Sum-rule bounds on the π polarizability of 3-chloroaniline

3-Chloroaniline, C₆H₆ClN, is the planar ring C(NH₂)–CH–C(Cl)–CH–CH–CH, numbered 1 to 6 in that order, with N7 on C1 and Cl8 on C3. The ring atoms lie on a circle in the yz plane, with z pointing from its centre to C1 and numbers increasing from +z towards +y, and outside bonds are radial (120° angles within substituents). It has C1–C2 = 1.41, C2–C3 = 1.39, C3–C4 = 1.40, C4–C5 = 1.40, C5–C6 = 1.39, C6–C1 = 1.41, C1–N7 = 1.38, C3–Cl8 = 1.75, N–H = 1.01 and C–H = 1.09 Å. Ĥ is the Coulomb Hamiltonian of 10 π electrons (56 more are frozen) in 8 orbitals: π₁² π₂² π₃² π₄² π₅² of Hartree–Fock (RHF) in cc-pVDZ, and the 3 virtual π combinations closest to the STO-3G space. Its rounded integrals define a finite-basis problem, not the continuum one. Energies are in Eh, with totals counted from E(RHF) = −744.675 Eh. The Fock levels are π₁ −0.551 (21% on C1), π₂ −0.496 (47% on Cl8), π₃ −0.432 (28% on Cl8), π₄ −0.338 (30% on C2), π₅ −0.291 (29% on C4), π₆ 0.229 (31% on C3), π₇ 0.247 (35% on C1) and π₈ 0.460 (20% on C1). Percentages are uncertified weights of orbitals on atoms and, below, of vectors in excitations i → a of the RHF determinant (only the largest are listed).

ψ is the lowest of 1176 ¹A′ states (in Cs). An excited state n, at ω above it, has strength s = |⟨n|Z|ψ⟩|², where Z sums the electrons' coordinates. Bound α_zz = 2Σs/ω, and likewise α_yy, in atomic units, from the sums m_k = Σsωᵏ, which are expectation values in ψ, and a sharp floor under ω. Bounds are rounded outwards. Widths are taken from the printed bounds; other table entries, intermediate steps and diagnostics use unrounded values.

Z takes ψ into 1175 excited ¹A′ states, as 50% π₅ → π₇ and 35% π₄ → π₆. The lowest (47% π₅ → π₆) has ω ≥ Δ = 0.236. Both ψ and Δ come from an untimed diagonalization, and are then verified. The sums are m₀ = 6.06483, m₁ = 2.41695, m₂ = 0.998663 and m₃ = 0.440050. Putting every ω at Δ gives Unsöld's α_zz ≤ 2m₀/Δ = 12.130/0.236 ≈ 51.4. The mean is a₁ = m₁/m₀ = 0.39852, so by convexity α_zz ≥ 12.130/0.39852 ≈ 30.4. With the variance b₁² = m₂/m₀ − a₁² ≈ 0.00585, the worst case is a 2×2 matrix with elements a₁, b₁ and a* that has one level at Δ. That needs a* = 0.236 + 0.00585/(0.39852 − 0.236) ≈ 0.2720, so α_zz ≤ 12.130/(0.39852 − 0.00585/0.2720) ≈ 32.2. From m₃ the true element is a₂ ≈ 0.7876, and 12.130/(0.39852 − 0.00585/0.7876) ≈ 31.01 is a lower bound again. In general the sums through m_2k fix k Lanczos steps, and α_zz = 2m₀/(a₁ − b₁²/(a₂ − b₂²/…)). As the derivatives of 1/ω alternate in sign, this is too low when cut off after a_k (Gauss), and too high when closed by the a* that puts a pole at Δ (Radau):
k | a_k | b_k | a* | α_zz ≥ | ≤ | width/middle
1 | 0.3985 | 0.07647 | 0.2720 | 30.4 | 32.2 | 5.8%
2 | 0.7876 | 0.2980 | 0.4082 | 31.01 | 31.25 | 0.77%
3 | 0.9985 | 0.4348 | 0.5562 | 31.089 | 31.137 | 0.15%
4 | 1.135 | 0.4169 | 0.5363 | 31.1072 | 31.1168 | 0.031%
5 | 1.294 | 0.5468 | 0.6306 | 31.1102 | 31.1125 | 0.0074%

The 5 steps take 7 ms. At k = 2, Gauss puts the rounded strengths 5.855 at 0.384 and 0.210 at 0.802, and Radau 0.319 at 0.236, 5.660 at 0.399 and 0.086 at 0.959. The uncertified spectrum's main lines are 1.46 at 0.339 (67% π₅ → π₇), 3.33 at 0.397 (69% π₄ → π₆) and 0.469 at 0.414 (35% π₄ → π₇). Radau's pole at Δ gives 8.6% of its bound, but the real level only 0.00016% of α_zz. The upper side has 57% of the unrounded slack. The oscillator strengths sum to 2m₁ = 4.83, against 10 active electrons.

Y takes ψ into 1175 excited ¹A′ states, as 42% π₅ → π₆, 36% π₄ → π₇ and 8.6% π₃ → π₆. The lowest (47% π₅ → π₆) has ω ≥ Δ = 0.236. Here m₀ = 4.848, so α_yy ≤ 9.697/0.236 ≈ 41.1, and then:
k | a_k | b_k | a* | α_yy ≥ | ≤ | width/middle
1 | 0.4227 | 0.08160 | 0.2717 | 22.9 | 24.4 | 6.3%
2 | 0.7660 | 0.3219 | 0.4456 | 23.42 | 23.65 | 0.98%
3 | 0.8064 | 0.4426 | 0.7788 | 23.523 | 23.584 | 0.26%

By each table's last row, the difference α_zz − α_yy lies in [7.5262, 7.5895], and its sign is settled at k = 1. At a frequency ν < 0.236, 2/ω becomes 1/(ω − ν) + 1/(ω + ν). At k = 5, the ν² coefficient of α_zz lies in [213.06, 213.53], and α_zz(ν) in:
ν | k = 1 | k = 2 | k = 5
0.071 | [31.4, 33.8] | [32.09, 32.44] | [32.2241, 32.2295]
0.14 | [34.7, 39.9] | [35.70, 36.69] | [35.964, 35.996]
0.21 | [42.1, 74.6] | [44.0, 52.4] | [44.85, 45.46]